Bounds on the lowest ²Σ⁺ and ⁴Σ⁺ levels of BHeH⁵⁺ (line, R = 1.5 bohr)

Three electrons move in the continuum around fixed nuclei: B, H and He lie on a line in that order, with spacing R, where R = 1.5. In atomic units Ĥ = h₁ + h₂ + h₃ + 1/r₁₂ + 1/r₁₃ + 1/r₂₃, with h = −∇²/2 − 5/r_B − 1/r_H − 2/r_He. Energies omit the nuclear repulsion, 2/1.5 + 5/1.5 + 10/3 = 8. The point group is C∞v, of whose rotations about the z axis only multiples of 45° are used to sort the states. In each of the sectors ²Σ⁺ (totally symmetric) and ⁴Σ⁺, the levels are E₀ ≤ E₁ ≤ …, with each multiplet counted once. Enclose E₀.

Bounds are rounded outwards (lower ones and ρ down, upper ones up). Percentage gaps come from the printed numbers.

The simplest bound unites the centres. With the hydrogen-like g_A = −∇²/2 − 8/r_A, h = (5/8)g_B + (1/8)g_H + (1/4)g_He, so dropping the repulsion and filling each g's shells gives at least −72 for doublets (1s² 2s) and −48 for quartets (1s 2s 2p). The states of h below −1.98 are counted by the eigenvalues above 1 of its Birman–Schwinger kernel. Expanding that in 1518 Sturmians, with a bound on the rest, shows that eigenvalue number 19 is at most 0.955, so there are only 18: 8×σ + 4×π + δ. Gaussian orbitals |i⟩ approximate those, and 7×σ + 3×π + δ more allow for correlation. Bounds on their residuals prove h ≥ Σ eᵢ|i⟩⟨i| − 1.98(1 − P), where P projects on all 33. These are the main ones used below, with their radius about the centre of charge, their mean inverse distance from each kind of centre (which shows where they sit) and their e:

orbital | √⟨r²⟩ | ⟨1/r_B⟩ | ⟨1/r_H⟩ | ⟨1/r_He⟩ | e
1σ | 0.995 | 5.00 | 0.67 | 0.33 | −13.836
2σ | 1.02 | 1.02 | 1.32 | 0.58 | −5.140
1π | 1.35 | 1.26 | 0.64 | 0.34 | −4.407
3σ | 1.95 | 0.53 | 0.75 | 1.77 | −4.360
4σ | 1.8 | 1.29 | 0.48 | 0.28 | −4.153
5σ | 1.6 | 0.79 | 1.14 | 0.89 | −3.150
1δ | 2.0 | 0.60 | 0.51 | 0.34 | −2.480

Without repulsion a configuration has its bare energy, the sum of its e. Bazley's projection restores part of the repulsion: by Cauchy–Schwarz, 1/r₁₂ is at least the operator that is (Q r₁₂ Q)⁻¹ on a set Q of orbital pairs and 0 elsewhere. One use of it is to split Ĥ into pairs, as half the sum of hᵢ + hⱼ + 2/rᵢⱼ. Each term is then above −17.680 (³Σ⁺) as a triplet and −22.342 (¹Σ⁺) as a singlet. That gives (3/4)(−17.680 − 22.342) ≥ −30.017 for doublets, which have on average 3/2 pairs of each kind, and (3/2)(−17.680) ≥ −26.520 for quartets, whose three pairs are all triplets. With the three projected repulsions kept together, a state with an electron outside P is only known to lie above the other two electrons' bound plus that electron's −1.98. That is a ceiling on the bounds, at −24.908 − 1.98 = −26.888 for doublets and −18.208 − 1.98 = −20.188 for quartets. With all pairs in Q, the sectors with the lowest bounds are:

sector | lowest configuration | bare | configurations | E₀ ≥
²Σ⁺ | (1σ)² 2σ | −13.836 − 13.836 − 5.140 = −32.812 | 2013 | −28.748
²Π | (1σ)² 1π | −13.836 − 13.836 − 4.407 = −32.079 | 2394 | −27.359
²Δ | (1σ)² 1δ | −13.836 − 13.836 − 2.480 = −30.152 | 1391 | ceiling
⁴Σ⁺ | 1σ 2σ 3σ | −13.836 − 5.140 − 4.360 = −23.336 | 827 | −21.545
⁴Π | 1σ 2σ 1π | −13.836 − 5.140 − 4.407 = −23.383 | 1120 | −21.072
⁴Σ⁻ | 1σ (1π)² | −13.836 − 4.407 − 4.407 = −22.650 | 507 | ceiling
⁴Δ | 1σ 2σ 1δ | −13.836 − 5.140 − 2.480 = −21.456 | 625 | ceiling
⁴Φ | 1σ 1π 1δ | −13.836 − 4.407 − 2.480 = −20.723 | 259 | ceiling

The next bare energies in ²Σ⁺ are (1σ)² 3σ at −32.032, (1σ)² 4σ at −31.825 and (1σ)² 5σ at −30.822. The next bare energies in ⁴Σ⁺ are 1σ 2σ 4σ at −23.129, 1σ 3σ 4σ at −22.349 and 1σ 2σ 5σ at −22.126. With Q limited to pairs of the lowest orbitals (38 s in all), the ceiling and the first two levels' bounds are:

orbitals | ²Σ⁺ ceiling | E₀ ≥ | E₁ ≥ | ⁴Σ⁺ ceiling | E₀ ≥ | E₁ ≥
2 | −27.350 | −29.731 | −29.524 | −20.233 | −22.614 | −22.407
4 | −27.345 | −29.726 | −29.519 | −20.233 | −22.614 | −22.407
5 | −27.338 | −29.512 | −29.214 | −20.227 | −22.401 | −21.894
7 | −27.288 | −29.163 | −28.549 | −20.219 | −21.623 | −21.093
12 | −27.280 | −29.151 | −28.530 | −20.212 | −21.611 | −21.084
18 | −27.268 | −29.138 | −28.510 | −20.210 | −21.602 | −21.058
25 | −27.224 | −29.090 | −28.447 | −20.200 | −21.573 | −21.034
33 | −26.888 | −28.748 | −28.082 | −20.188 | −21.545 | −20.977

For a normalized ψ of K symmetrized correlated Gaussians, λ = ⟨Ĥ⟩ is an upper bound and r = (Ĥ − λ)ψ is the residual. If λ < ρ ≤ E₁, then (Ĥ − E₀)(Ĥ − ρ) ≥ 0, which gives Temple's E₀ ≥ λ − ‖r‖²/(ρ − λ). Even with half its kinetic energy, h is certified to stay above −30. So with T the electrons' kinetic energy and any s > 0, Ĥ + c ≥ (T + s)/2 for c = 90 + s/2. Dividing the product by Ĥ + c discounts the residual's short wavelengths, and gives the weighted bound E₀ ≥ λ − μ(ρ + c)/(ρ − λ) for a certified μ ≥ 2⟨r|(T + s)⁻¹|r⟩. Both norms are rounded up far enough to cover the rounding of λ.

²Σ⁺ has ρ = −28.082, s = 20 and c = 100:

K | λ | ‖r‖² | μ | Temple's bound | weighted bound | seconds
4 | −28.134 | 211 | 0.513 | −4085.9 | −737.633 | 0.3
8 | −28.370 | 160 | 0.201 | −584.0 | −78.563 | 0.7
16 | −28.480 | 113 | 0.0991 | −312.4 | −46.388 | 1.5
32 | −28.521 | 65.5 | 0.0282 | −177.8 | −33.141 | 3.4
64 | −28.533 | 32.4 | 0.00602 | −100.4 | −29.493 | 11
128 | −28.535 | 14.5 | 0.000968 | −60.6 | −28.689 | 41
256 | −28.5362 | 7.53 | 0.000147 | −45.2 | −28.5595 | 170

In the last row ρ − λ = 0.4542, so the weighted bound subtracts 0.000147·71.918/0.4542 ≤ 0.0233.

⁴Σ⁺ has ρ = −20.977, s = 20 and c = 100:

K | λ | ‖r‖² | μ | Temple's bound | weighted bound | seconds
4 | −21.198 | 137 | 0.332 | −641.2 | −139.912 | 0.3
8 | −21.345 | 91.8 | 0.135 | −270.9 | −50.335 | 0.7
16 | −21.456 | 60.6 | 0.0757 | −148.0 | −33.945 | 1.6
32 | −21.500 | 46.1 | 0.0333 | −109.7 | −26.532 | 4.5
64 | −21.517 | 28.6 | 0.0101 | −74.5 | −22.996 | 14
128 | −21.522 | 14.0 | 0.00249 | −47.3 | −21.884 | 44
256 | −21.5231 | 7.04 | 0.000482 | −34.5 | −21.5929 | 160

In the last row ρ − λ = 0.5461, so the weighted bound subtracts 0.000482·79.023/0.5461 ≤ 0.0698.

Here are the lower bounds together. In brackets is each one's gap to the best upper bound, relative to the ionization energy (the ion's ground energy, from a separate trial function, less this level's upper bound: −24.702 + 28.536 = 3.834 for ²Σ⁺) and the mean electron repulsion (1.736 for ⁴Σ⁺).

method | ²Σ⁺ | ⁴Σ⁺
united centres | −72 (1134%) | −48 (1525%)
bare | −32.812 (112%) | −23.336 (104%)
pairs | −30.017 (39%) | −26.520 (288%)
Bazley, 33 orbitals | −28.748 (5.5%) | −21.545 (1.3%)
Temple | −45.2 (435%) | −34.5 (748%)
weighted | −28.5595 (0.61%) | −21.5929 (4.0%)
E₀ ∈ | [−28.5595, −28.5362] | [−21.545, −21.5231]

⁴Σ⁺ − ²Σ⁺ is in [6.9912, 7.0364], and the first row whose bound on ⁴Σ⁺ proves that order is "bare". Adding 8 for the centres puts ²Σ⁺ above −20.560, at least 3.412 above separated ground-state B³⁺ + He⁺ + H⁺ (at most −(5 − 5/16)² − 2 ≤ −23.972, by a screened 1s² trial function). Adding 8 for the centres puts ⁴Σ⁺ above −13.545, at least 1.455 above separated ground-state B⁴⁺ + He⁺ + H (−25/2 − 2 − 1/2 = −15). The lowest doublet is ²Σ⁺, as the same methods give ²Π ≥ −27.359 and at least −26.888 in every other sector. The lowest quartet is ⁴Σ⁺, as the same methods give ⁴Π ≥ −21.072 and at least −20.188 in every other sector. The last trial functions have these means, which are not bounds (Σ runs over the electrons or their pairs, and equivalent centres are averaged):

state | kinetic energy | r₁₂ | Σ1/rᵢⱼ | Σ1/r_B | Σ1/r_H | Σ1/r_He
²Σ⁺ | 23.710 | 1.87 | 3.701 | 9.823 | 2.334 | 2.248
⁴Σ⁺ | 16.901 | 2.18 | 1.736 | 6.365 | 2.675 | 2.830